Two-electron density-matrix bounds for the H₆⁻ zigzag at 2 Å, (7e, 6o)

The 6 protons lie in order along a strip of equilateral triangles with the side 2 Å. H is the Coulomb Hamiltonian of 7 electrons in all 6 orbitals of STO-6G, taken as natural orbitals of the lowest ²Ag. This finite model is defined by its integrals in double precision, and its lower bounds say nothing about the continuum.

Orbitals (C2h labels; main atomic weights):
1 (ag): σ; H3/H4 1s 62%, H2/H5 1s 31%
2 (bu): σ; H1/H6 1s 53%, H2/H5 1s 38%
3 (bu): mixed; H2/H5 1s 49%, H3/H4 1s 40%
4 (ag): σ*; H1/H6 1s 93%
5 (ag): σ*; H2/H5 1s 65%, H3/H4 1s 35%
6 (bu): σ*; H3/H4 1s 51%, H1/H6 1s 36%

The determinant Φ with occupations |222100⟩ and unpaired spins up lies at −2.3395 hartree. E is H's lowest doublet eigenvalue, in millihartree (mEh) from there, and −E will be called the correlation energy. How closely does each positivity condition bound E, and what does it forbid?

Energy bounds are rounded outwards (lower ones down, upper ones up). The gaps and percentages that follow come from the printed numbers, and are rounded down where marked ≥.

⟨H⟩ is linear in the one- and two-electron density matrices (the moments), so its minimum under conditions that every state obeys is a lower bound, here certified in interval arithmetic. The minimizing moments are called the optimum. With annihilators a, occupations n = a†a and their total N, ⟨B†B⟩ ≥ 0 for any linear combination B of monomials aa (D), a†a† (Q) or a†a (G). For aaa (T1) or a†aa (T2), the three-electron terms cancel in ⟨B†B + BB†⟩ ≥ 0. With S_z = S = 1/2, the sum rules are ⟨X(N↑ − 4)⟩ = ⟨X(N↓ − 3)⟩ = ⟨XS₊⟩ = 0 for X = 1 or a†a. They fix 6 ↑↑, 12 ↑↓ and 3 ↓↓ electron pairs, and 1, 6 and 3 hole pairs. The 498 distinct moments fill blocks of these sizes.
operators | Ag | Bu
D, Q, ΔS_z = 0 | 18 | 18
D, Q, ΔS_z = ±1 | 6 | 9
G, ΔS_z = 0 | 36 | 36
G, ΔS_z = ±1 | 18 | 18
T1, ΔS_z = ±1/2 | 45 | 45
T1, ΔS_z = ±3/2 | 10 | 10
T2, ΔS_z = ±1/2 | 153 | 153
T2, ΔS_z = ±3/2 | 45 | 45

H couples Φ by V = 143 mEh to a function with occupations |220120⟩ that lies Δ = 184 above it, so those two alone reach about Δ/2 − √(V² + Δ²/4) = −78. Full CI (105 ²Ag functions) gives a state Ψ with the leading weights |222100⟩ 0.507, |220120⟩ 0.095, |121111⟩ 0.086, |212101⟩ 0.054, |211120⟩ 0.039, |221101⟩ 0.038 and occupations 1.836, 1.748, 1.449, 1.005, 0.513, 0.450. With such a weight, Φ may lie well above the Hartree–Fock determinant, which would make relative gaps look smaller. Another doublet lies only about 18 mEh higher, so an optimum may resemble a mixture of states more than Ψ. Ψ proves E ≤ −328.93 and is numerically exact, so a lower bound's gap to that is its own slack. Among cheaper upper bounds, CISD (44 functions) gives −277, CISDT (86 functions) gives −303 and CISDTQ (104 functions) gives −328.87, with excitations counted by orbital occupations.

In the ladder, Pauli caps each spin orbital at one electron. An eigenvalue is the least value of a condition's mean square over B with coefficients of norm 1, and the last column has those below −10⁻⁵ of the next two conditions, at each optimum.
conditions | E ≥ | gap | gap over −E | seconds | eigenvalues
D | −2482 | 2153.07 | 655% | 0.1 | Q −2.4, G −8.6
D+Pauli | −2192 | 1863.07 | 566% | 0.1 | Q −1.0, G −4.5
DQ | −763 | 434.07 | 132% | 0.1 | G −1.3, T1 −0.46
DG | −463.5 | 134.57 | 41% | 0.2 | Q −0.15, T1 −0.15
DQG | −376.7 | 47.77 | 15% | 0.2 | T1 −0.089, T2 −0.12
DQG+T1 | −343.39 | 14.46 | 4.4% | 0.3 | T2 −0.027
DQG+T2 | −339.28 | 10.35 | 3.1% | 1.8 | T1 −0.019
DQG+T1+T2 | −334.92 | 5.99 | 1.8% | 1.7 | –

D alone lets orbital 2 [σ] hold 3.36 electrons, and Pauli closes 13% of the D gap.

The D+Pauli optimum violates Q, for example on orbitals 2 [σ] and 3 [mixed]. For B = a†₂↑a†₃↑, B†B = (1−n₂↑)(1−n₃↑) = 1 − n₂↑ − n₃↑ + n₂↑n₃↑ has the mean 0.020 in Ψ, but −0.784 in that optimum. In all, Q closes 77% of the D+Pauli gap. Imposing this inequality alone gives E ≥ −2176, or 1.1% of the gain from Q. All of Q on these 2 orbitals gives E ≥ −2154, or 2.7% of that gain.

The DQ optimum violates G, for example on orbitals 2 [σ], 3 [mixed] and 5 [σ*]. Take B₁ = a†₅↓a₃↓ and B₂ = a†₅↓a₂↓.
rounded mean of | Ψ | DQ
B₁†B₁ = n₃↓(1−n₅↓) = n₃↓ − n₃↓n₅↓ | 0.634 | 0.333
B₂†B₂ = n₂↓(1−n₅↓) = n₂↓ − n₂↓n₅↓ | 0.655 | −0.027
B₁†B₂ = (1 − n₅↓)a†₃↓a₂↓ | 0.070 | −0.304
The last column's −0.027 for B₂ is already impossible, and the cross term makes it worse. For B = B₁ + B₂, ⟨B†B⟩ = 0.333 − 0.027 − 2×0.304 = −0.302, against 1.429 in Ψ. In all, G closes 89% of the DQ gap. Imposing this 2×2 block alone gains next to nothing. All of G on these 3 orbitals gives E ≥ −756, or 1.8% of the gain from G.

The DG optimum violates Q, for example on orbitals 2 [σ] and 4, 6 [σ*]. Take B₁ = a†₄↓a†₆↑ and B₂ = a†₂↓a†₄↑.
rounded mean of | Ψ | DG
B₁†B₁ = (1−n₄↓)(1−n₆↑) = 1 − n₄↓ − n₆↑ + n₄↓n₆↑ | 0.708 | 0.469
B₂†B₂ = (1−n₂↓)(1−n₄↑) = 1 − n₂↓ − n₄↑ + n₂↓n₄↑ | 0.055 | 0.048
B₁†B₂ = a₆↑a₄↓a†₂↓a†₄↑ = a†₂↓a†₄↑a₆↑a₄↓ | 0.184 | 0.215
In the last column the cross term's size exceeds the Cauchy–Schwarz limit √(0.469×0.048) = 0.150. For B = B₁ − 2B₂, ⟨B†B⟩ = 0.469 + 4×0.048 − 4×0.215 = −0.199, against 0.192 in Ψ. In all, Q closes 65% of the DG gap. Imposing this 2×2 block alone gains next to nothing. All of Q on these 3 orbitals gives E ≥ −463.0, or 0.6% of the gain from Q.

The DQG optimum violates T1, for example on orbitals 2 [σ], 3 [mixed] and 4, 5, 6 [σ*]. Take B₁ = a₅↑a₄↓a₂↓, B₂ = a₄↓a₄↑a₂↓ and B₃ = a₆↑a₃↓a₂↓ (braces are anticommutators).
rounded mean of | Ψ | DQG
{B₁†, B₁} = n₂↓n₄↓n₅↑ + (1−n₂↓)(1−n₄↓)(1−n₅↑) = 1 − n₂↓ − n₄↓ − n₅↑ + n₂↓n₄↓ + n₂↓n₅↑ + n₄↓n₅↑ | 0.057 | 0.143
{B₂†, B₂} = n₂↓n₄↑n₄↓ + (1−n₂↓)(1−n₄↑)(1−n₄↓) | 0.011 | 0.081
{B₃†, B₃} = n₂↓n₃↓n₆↑ + (1−n₂↓)(1−n₃↓)(1−n₆↑) | 0.064 | 0.052
{B₁†, B₂} = −[n₂↓n₄↓ − (1−n₂↓)(1−n₄↓)]a†₅↑a₄↑ = (1 − n₂↓ − n₄↓)a†₅↑a₄↑ | 0.000 | 0.036
{B₁†, B₃} = [n₂↓ + (1−n₂↓)]a†₄↓a†₅↑a₆↑a₃↓ = a†₄↓a†₅↑a₆↑a₃↓ | 0.000 | −0.082
{B₂†, B₃} = [n₂↓ + (1−n₂↓)]a†₄↑a†₄↓a₆↑a₃↓ = a†₄↑a†₄↓a₆↑a₃↓ | 0.002 | 0.040
For B = B₁ − B₂ + 2B₃, the last column gives ⟨B†B + BB†⟩ = 0.143 + 0.081 + 4×0.052 − 2×0.036 − 4×0.082 − 4×0.040 = −0.128, against 0.316 in Ψ. In all, T1 closes 70% of the DQG gap. Imposing this 3×3 block alone gains next to nothing. All of T1 on these 5 orbitals gives E ≥ −368.9, or 23% of the gain from T1.

The DQG optimum violates T2, for example on orbitals 2 [σ], 3 [mixed] and 4, 6 [σ*]. Take B₁ = a†₃↓a₄↑a₂↑, B₂ = a†₂↓a₆↑a₄↑ and B₃ = a†₂↓a₄↑a₃↑.
rounded mean of | Ψ | DQG
{B₁†, B₁} = n₂↑(1−n₃↓)n₄↑ + (1−n₂↑)n₃↓(1−n₄↑) = n₃↓ − n₂↑n₃↓ + n₂↑n₄↑ − n₃↓n₄↑ | 0.191 | 0.168
{B₂†, B₂} = (1−n₂↓)n₄↑n₆↑ + n₂↓(1−n₄↑)(1−n₆↑) | 0.063 | 0.145
{B₃†, B₃} = (1−n₂↓)n₃↑n₄↑ + n₂↓(1−n₃↑)(1−n₄↑) | 0.041 | 0.035
{B₁†, B₂} = −[n₄↑ + (1−n₄↑)]a†₂↑a†₂↓a₆↑a₃↓ = −a†₂↑a†₂↓a₆↑a₃↓ | 0.002 | −0.042
{B₁†, B₃} = −[n₄↑ + (1−n₄↑)]a†₂↑a†₂↓a₃↓a₃↑ = −a†₂↑a†₂↓a₃↓a₃↑ | −0.045 | −0.064
{B₂†, B₃} = −[(1−n₂↓)n₄↑ − n₂↓(1−n₄↑)]a†₆↑a₃↑ = (n₂↓ − n₄↑)a†₆↑a₃↑ | −0.014 | −0.059
For B = B₁ + B₂ + 2B₃, the last column gives ⟨B†B + BB†⟩ = 0.168 + 0.145 + 4×0.035 − 2×0.042 − 4×0.064 − 4×0.059 = −0.123, against 0.186 in Ψ. In all, T2 closes 78% of the DQG gap. Imposing this 3×3 block alone gains next to nothing. All of T2 on these 4 orbitals gives E ≥ −375.5, or 3.2% of the gain from T2.

The DQG+T1 optimum violates T2, for example on orbitals 1 [σ] and 3 [mixed]. For B = a†₁↓a₃↑a₁↑, {B†, B} = n₁↑(1−n₁↓)n₃↑ + (1−n₁↑)n₁↓(1−n₃↑) = n₁↓ − n₁↑n₁↓ + n₁↑n₃↑ − n₁↓n₃↑ has the mean 0.010 in Ψ, but −0.004 in that optimum. In all, T2 closes 59% of the DQG+T1 gap. Imposing this inequality alone gives E ≥ −343.37, or 0.2% of the gain from T2. All of T2 on these 2 orbitals gives E ≥ −343.37, or 0.2% of that gain.

The optima's moments, here and above, are uncertified. In this selection, n with no arrow counts both spins, and S is an orbital's spin.
rounded mean of | Ψ | DQG+T1+T2 | DQG+T1 | DQG | DQ
n₁ | 1.836 | 1.837 | 1.852 | 1.824 | 1.469
n₂ | 1.748 | 1.733 | 1.720 | 1.718 | 1.413
n₃ | 1.449 | 1.381 | 1.370 | 1.327 | 1.096
n₄ | 1.005 | 1.016 | 1.030 | 1.041 | 1.029
n₅ | 0.513 | 0.562 | 0.583 | 0.608 | 0.998
n₆ | 0.450 | 0.471 | 0.445 | 0.482 | 0.996
a†₅↑a†₅↓a₃↓a₃↑ | −0.277 | −0.239 | −0.221 | −0.244 | −0.247
a†₆↑a†₆↓a₃↓a₃↑ | −0.128 | −0.111 | −0.105 | −0.092 | −0.069
a†₆↑a†₆↓a₂↓a₂↑ | −0.127 | −0.121 | −0.135 | −0.148 | −0.024
S₁·S₃ | −0.066 | −0.056 | −0.062 | −0.053 | 0.133
S₅·S₆ | −0.065 | −0.063 | −0.064 | −0.035 | 0.049

So −334.92 ≤ E ≤ −328.93. CISD provably holds at least 277/376.7 ≥ 73.5% of the correlation energy by DQG, and 277/334.92 ≥ 82.7% by DQG+T1+T2.